The order of the levels of a string-breaking potential for charmonium

In the continuum in three dimensions, H = −0.625∇² + V(r), in GeV and GeV⁻¹, for two quarks of mass 1.6, with V(r) = −0.5/r + 2(1 − e^(−0.1r)). A level's label starts with its number of radial nodes plus one. In what order do the lowest levels come, and how short a proof does each step have?

Bounds are rounded outwards (lower ones down, upper ones up), and each staircase's heights away from the curve that it bounds, sometimes with an extra margin. Gaps between levels come from the printed numbers.

At a fixed energy ε, w = √r times the radial function obeys w″ = Qw in the variable ln r, with Q = (ℓ + ½)² + 1.6r²(V − ε). By Sturm's theorem its zeros count the sector's levels below ε, and raising Q can only remove zeros. So a staircase above Q can prove that one level is below ε, and a staircase below Q that the next is above. The table lists consecutive levels from a validated integration, with the running number of states, not counting spin. It then gives the gap to the next level, between the middles of their intervals and relative to the lower one's binding energy below V(∞) = 2, a separating ε, and the fewest steps found for the two staircases, with at most 60 each and round radii.

level | E between | states | gap | ε | steps
1s | 0.315 and 0.316 | 1 | 23% | 0.58 | 5 + 3
1p | 0.699 and 0.700 | 4 | 10% | 0.76 | 11 + 15
2s | 0.830 and 0.831 | 5 | 9.5% | 0.91 | 16 + 10
1d | 0.941 and 0.942 | 10 | 10% | 1 | 9 + 15
2p | 1.0497 and 1.0498 | 13 | 8.3% | 1.09 | 23 + 6
1f | 1.1289 and 1.1290 | 20 | 2.1% | – | none found
3s | 1.1468 and 1.1469 | 21 | 8.2% | 1.18 | 47 + 16
2d | 1.2168 and 1.2169 | 26 | 8.7% | 1.26 | 17 + 8
1g | 1.2846 and 1.2847 | 35 | – | – | –

Two of these pairs of staircases are written out below. On a step of height ±k², let a be k times its length in ln r. Then y = w′/w becomes k(y + k tanh a)/(k + y tanh a) for +k², and k(y − k tan a)/(k + y tan a) for −k². A finite first step starts w at y = k, and the last step adds a zero if it's entered with y < −k. A wall is an infinitely high step, which starts w at zero or ends the count. Each row gives the radius where a step ends, its height (proved in interval arithmetic), a, the new y and the zeros so far. The proof itself uses unrounded a and y.

For 1d < 1, Q = 6.25 − 0.8r + 1.6r² − 3.2r²e^(−0.1r), and a staircase above Q must give at least one zero:
r | height | a | y | zeros
1.8 | 6.26 | – | 2.502 | 0
2.5 | 1.34 | 0.3803 | 1.638 | 0
3.1 | −1.32 | 0.2471 | 0.9912 | 0
3.7 | −3.4 | 0.3262 | 0.3108 | 0
5.7 | −5.06 | 0.9721 | −2.483 | 0
6.6 | −1.37 | 0.1716 | −4.248 | 0
7.9 | 9.15 | 0.5439 | −9.050 | 0
11 | 62.17 | 2.610 | 9.230 | 1
∞ | wall | – | – | 1

For 2p > 1, Q = 2.25 − 0.8r + 1.6r² − 3.2r²e^(−0.1r), and a staircase below Q must give at most one zero:
r | height | a | y | zeros
0.7 | 1 | – | 1.000 | 0
0.98 | 0.2 | 0.1505 | 0.7997 | 0
1.2 | −0.5 | 0.1432 | 0.5999 | 0
1.45 | −1.4 | 0.2239 | 0.2963 | 0
1.7 | −2.3 | 0.2412 | −0.07333 | 0
1.95 | −3.3 | 0.2492 | −0.5413 | 0
2.25 | −4.4 | 0.3002 | −1.294 | 0
2.6 | −5.7 | 0.3452 | −2.673 | 0
3 | −7.1 | 0.3813 | −6.259 | 0
6 | −10.4 | 2.235 | −0.6162 | 1
6.7 | −8.2 | 0.3160 | −1.670 | 1
7.4 | −4.8 | 0.2177 | −2.592 | 1
8.2 | 0.3 | 0.05623 | −3.488 | 1
9.5 | 8.5 | 0.4290 | −4.472 | 1
∞ | 27.3 | – | k ≈ 5.225 | 1

For 2d < 1.26, Q = 6.25 − 0.8r + 1.184r² − 3.2r²e^(−0.1r), and a staircase above Q must give at least two zeros:
r | height | a | y | zeros
1.25 | 6.3 | – | 2.510 | 0
1.75 | 2.7 | 0.5529 | 1.887 | 0
2.15 | 0.3 | 0.1127 | 1.405 | 0
2.5 | −1.9 | 0.2079 | 0.9171 | 0
2.8 | −3.9 | 0.2238 | 0.4229 | 0
3.1 | −5.6 | 0.2409 | −0.1517 | 0
3.4 | −7.4 | 0.2513 | −0.8624 | 0
3.9 | −9.1 | 0.4139 | −2.502 | 0
5.6 | −11.8 | 1.243 | 11.05 | 1
7.4 | −18.4 | 1.196 | 0.02113 | 1
8.1 | −15.9 | 0.3604 | −1.479 | 1
8.8 | −11.8 | 0.2847 | −2.842 | 1
9.6 | −5.2 | 0.1984 | −4.404 | 1
10.5 | 5 | 0.2004 | −6.490 | 1
12 | 28.4 | 0.7116 | −12.66 | 1
15.5 | 115.2 | 2.747 | 11.86 | 2
∞ | wall | – | – | 2

For 1g > 1.26, Q = 20.25 − 0.8r + 1.184r² − 3.2r²e^(−0.1r), and a staircase below Q must give no zeros:
r | height | a | y | zeros
3.3 | 5.45 | – | 2.335 | 0
4.1 | 1.17 | 0.2348 | 1.725 | 0
4.7 | −1.54 | 0.1695 | 1.222 | 0
5.3 | −3.65 | 0.2295 | 0.6749 | 0
8.2 | −5.51 | 1.024 | −2.163 | 0
9.3 | −1.47 | 0.1526 | −3.237 | 0
11 | 6.01 | 0.4116 | −4.702 | 0
∞ | 25.82 | – | k ≈ 5.081 | 0